Zero-range trimers of one atom each of ⁴¹K, ⁴⁰K and ⁶Li

One atom each of ⁴¹K, ⁴⁰K and ⁶Li are at rest in the continuum, with orbital angular momentum L = 0. Units are such that ħ²/2m = 6/41, 3/20 and 1. The ⁴¹K–⁶Li and ⁴⁰K–⁶Li pairs alone have zero-range s-wave forces, which act only while the third particle's wave number q is below Λ = 1. The scattering length is a₁ = −30, −200, −3000, ∞, 5000, 300 or 40 for the first, with a₂ = −50. Enclose the trimers' energies E = −B.

Bounds and ranges are rounded outwards (lower ends down, upper ends up), with λ and each entry of Schur's maximum rounded up. Percentage excesses come from the printed bounds.

Counting levels. Below the dimer threshold, the number of levels under −B equals the number of eigenvalues above 1 of the Skorniakov–Ter-Martirosian kernel K(q, q′) on 0 < q < Λ (Birman–Schwinger). With k = ħ²/2m, a pair ij and its spectator l have kinetic energy κp² + νq², where κ = kᵢ + kⱼ and ν = kₗ + kᵢkⱼ/κ, and d(q) is the pair's inverse scattering amplitude. Passing a particle k from a pair κ to a pair κ′ contributes w/(π sin φ) times the Legendre function Q₀(z) = artanh(1/z), where sin φ = k/√(κκ′) and w counts the exchanges:
⁴¹K–⁶Li has κ = 47/41 and ν ≈ 0.2777, so d₁(q) = √(0.2422q² + (41/47)B) − 1/a₁;
⁴⁰K–⁶Li has κ = 23/20 and ν ≈ 0.2768, so d₂(q) = √(0.2407q² + (20/23)B) − 1/a₂;
w = 1 and sin φ ≈ 0.8710 give K₁₂ ≈ 0.3655 Q₀[((23/20)q² + (47/41)q′² + B)/(2qq′)]/√(d₁(q) d₂(q′)).
K is symmetric, and its other blocks vanish. These decimals are rounded, and everything is calculated from the unrounded κ, ν and sin φ.

Scale invariance. At B = 1/a = 0 and without the cut-off, each block multiplies q^(is − 1/2) by 2w sinh(φs)/[s sin 2φ cosh(πs/2)], with q measured in units of √κ. At s = 0 these form the matrix [0, 2.4702; 2.4702, 0], whose top eigenvalue is at most λ = 2.471. It falls to 1 at s₀ ∈ [1.14965, 1.14966], so when every a is infinite there is an Efimov tower, with energy ratios tending to exp(2π/s₀) ≈ 236.3. Since Q₀ is positive and falls as B grows, Schur's test rules out levels below −B if d(q) ≥ λq√(ν/κ) for all q < Λ. Take a₁ = 300, where the threshold is at B ≈ 1.274×10⁻⁵. The worst q is Λ, so B ≤ max of κ(λΛ√(ν/κ) + 1/a)² − νΛ², that is of 1.43 and 1.36.

Sharper tests. A trace of K² or K⁴ below 1 also excludes levels. For two-sided bounds, K is interpolated at n Gauss points on each of about 7 panels (more at shallower depths). Analyticity bounds the error in the Hilbert–Schmidt norm by a δ ∝ 3⁻ⁿ, and no eigenvalue moves by more. For the lowest level:
test | B ≥ | B ≤ | its excess over the best lower bound | time
Schur's test | – | 1.43 | 7314% | <0.01 s
tr K² < 1 | – | 0.0654 | 239% | 0.08 s
tr K⁴ < 1 | – | 0.0374 | 94% | 0.07 s
n = 7, δ ≈ 0.17 | 0.0065 | 0.048 | 149% | 0.09 s
n = 10, δ ≈ 0.0063 | 0.0186 | 0.0200 | 3.7% | 0.1 s
n = 14, δ ≈ 7.8×10⁻⁵ | 0.019279 | 0.019297 | 0.046% | 0.1 s
n = 19, δ ≈ 3.2×10⁻⁷ | 0.01928805 | 0.01928817 | 0.00062% | 0.2 s
At that level K's largest eigenvalues in size are about 1.000, −1.000, −0.256, 0.256 and −0.078; all but the 1 are slack in the traces. As the depth below threshold shrinks, the three highest eigenvalues rise (uncertified; the trace runs over all, unrounded):
depth | first | second | third | tr K²
2 | 0.0557 | 0.00083 | 1.8×10⁻⁵ | 0.006199
0.2 | 0.4064 | 0.0440 | 0.00661 | 0.3343
0.02 | 0.9915 | 0.2513 | 0.0765 | 2.106
0.002 | 1.405 | 0.5403 | 0.2215 | 4.657
0.0002 | 1.617 | 0.7837 | 0.3818 | 6.865
2×10⁻⁶ | 1.742 | 1.028 | 0.5948 | 9.284
2×10⁻⁸ | 1.760 | 1.084 | 0.6475 | 9.863

The spectrum, with n = 19 (14 for the last column) and up to five levels. Depths are measured from the threshold.
a₁ | threshold B | depths of the levels | any other is shallower than
−30 | 0 | [0.01352, 0.01353] | 3×10⁻¹⁰
−200 | 0 | [0.01787, 0.01788] | 3×10⁻¹⁰
−3000 | 0 | [0.01866, 0.01867] | 3×10⁻¹⁰
∞ | 0 | [0.01871, 0.01872] | 3×10⁻¹⁰
5000 | 4.585×10⁻⁸ | [0.01875, 0.01876] | 3×10⁻¹⁰
300 | 1.274×10⁻⁵ | [0.01927, 0.01928]; [5.079×10⁻⁶, 5.081×10⁻⁶] | 1×10⁻⁹
40 | 0.0007165 | [0.02252, 0.02253]; [2.938×10⁻⁷, 2.941×10⁻⁷] | 7×10⁻⁸
At a₁ = −30, −200 and −3000 the trimer is Borromean, as no pair binds.